Ground state of a quantum graph with two independent loops and three Dirichlet ends

The wires are AC, AD, DG, EG, FI, GH, GJ, CO of length 1; AB, CF, DE, EJ, FO, JO of length 2. On each, the Hamiltonian is −d²/dx². At an end marked O, ψ = 0. At the vertices A to J, ψ is continuous and its outgoing slopes add up to zero. Bound the lowest level λ₁.

Bounds are rounded outwards (lower ones down, upper ones up), and the tabulated energies are rounded up. Gaps come from the printed bounds.

The total length is 20, and cutting AB, FI or GH would isolate a part from O, so rearrangement onto an interval with one free end gives λ₁ ≥ π²/1600 ≥ 0.00616.

The torsion function w solves −w″ = 1. Its vertex values, named after the vertices, obey Σ(own − neighbour's)/ℓ = Σℓ/2, summed over a vertex's wires, of lengths ℓ:

5A − B − 2C − 2D = 4
−A + B = 2
−2A + 5C − F = 4
−2A + 5D − E − 2G = 4
−D + 4E − 2G − J = 5
−C + 4F − 2I = 5
−D − E + 4G − H − J = 2
−2G + 2H = 1
−2F + 2I = 1
−E − 2G + 4J = 5

So (A, B, C, D, E, F, G, H, I, J) = (604, 696, 340, 730, 768, 308, 745, 768, 331, 622)/46.

wire | ℓ | w, with x from the first end | maximum | ∫w | ∫w²
AB | 2 | 302/23 + 2x − x²/2 | 348/23 at B | 28.928 | 419.11
AC | 1 | 302/23 − 241x/46 − x²/2 | 302/23 at A | 10.344 | 109.75
AD | 1 | 302/23 + 149x/46 − x²/2 | 365/23 at D | 175/12 | 213.30
CF | 2 | 170/23 + 15x/23 − x²/2 | 7.604 at x = 15/23 | 14.754 | 108.96
DE | 2 | 365/23 + 65x/46 − x²/2 | 16.868 at x = 65/46 | 33.232 | 552.34
DG | 1 | 365/23 + 19x/23 − x²/2 | 16.21 at x = 19/23 | 16.116 | 259.73
EG | 1 | 384/23 − x²/2 | 384/23 at E | 16.529 | 273.23
EJ | 2 | 384/23 − 27x/46 − x²/2 | 384/23 at E | 30.884 | 478.64
FI | 1 | 154/23 + x − x²/2 | 331/46 at I | 7.029 | 49.43
GH | 1 | 745/46 + x − x²/2 | 384/23 at H | 16.529 | 273.23
GJ | 1 | 745/46 − 50x/23 − x²/2 | 745/46 at G | 14.942 | 223.86
CO | 1 | 170/23 − 317x/46 − x²/2 | 170/23 at C | 3.779 | 18.83
FO | 2 | 154/23 − 54x/23 − x²/2 | 154/23 at F | 7.362 | 34.62
JO | 2 | 311/23 − 265x/46 − x²/2 | 311/23 at J | 14.188 | 131.17

For a positive function, the least value of −w″/w is a lower bound (Barta), so λ₁ ≥ 1/max w ≥ 0.05928. As a trial state, w gives λ₁ ≤ ∫w/∫w² ≈ 229.20/3146.2, at most 0.07285.

A bound on λ₂ comes from the trace of the Green function. Between vertices it is the inverse R of the conductance matrix, and 460R has the lower triangle

A: 585
B: 585 1505
C: 260 260 320
D: 450 450 200 700
E: 360 360 160 560 816
F: 130 130 160 100 80 540
G: 360 360 160 560 632 80 724
H: 360 360 160 560 632 80 724 1184
I: 130 130 160 100 80 540 80 80 1000
J: 270 270 120 420 520 60 520 520 60 620

Setting ψ = 0 at all vertices lowers no level, and reduces Σ1/λₙ by T = Σℓ(Rᵤᵤ + Rᵤᵥ + Rᵥᵥ)/3 = (5350 + 1165 + 1735 + 2040 + 4152 + 1984 + 2172 + 3912 + 2080 + 2632 + 1864 + 320 + 1080 + 1240)/1380 = 15863/690. It leaves the lowest levels π²/4 and π²/4. So 1/λ₁ ≤ T + 4/π², or λ₁ ≥ 0.04274, and 1/λ₂ ≤ T + 8/π² − 1/0.07285, or λ₂ ≥ 0.0992.

The energy of w is 229.20/3146.2 ≈ 0.07285, and its variance is 20/3146.2 − 0.07285² ≈ 0.00105. Temple's bound is 0.07285 − 0.00105/(0.0992 − 0.07285), so λ₁ ≥ 0.03300, no better than Barta's 0.05928. Each further step solves −v″ = w and replaces w by v. The table gives its energy and variance, and Temple's bound both with λ₂ ≥ 0.0992 and with λ₂ ≥ 0.261, which an exact count of levels proves.

step | upper | variance | lower, with 0.0992 | with 0.261 | smaller gap/upper | time so far
1 | 0.07285 | 0.00105 | 0.03300 | 0.06726 | 7.7% | <1 ms
2 | 0.070613 | 2.94×10⁻⁵ | 0.06958 | 0.07045 | 0.23% | 2 ms
3 | 0.07048282 | 1.854×10⁻⁶ | 0.0704182 | 0.0704730 | 0.014% | 5 ms
4 | 0.070474228 | 1.254×10⁻⁷ | 0.07046986 | 0.07047356 | 0.00095% | 7 ms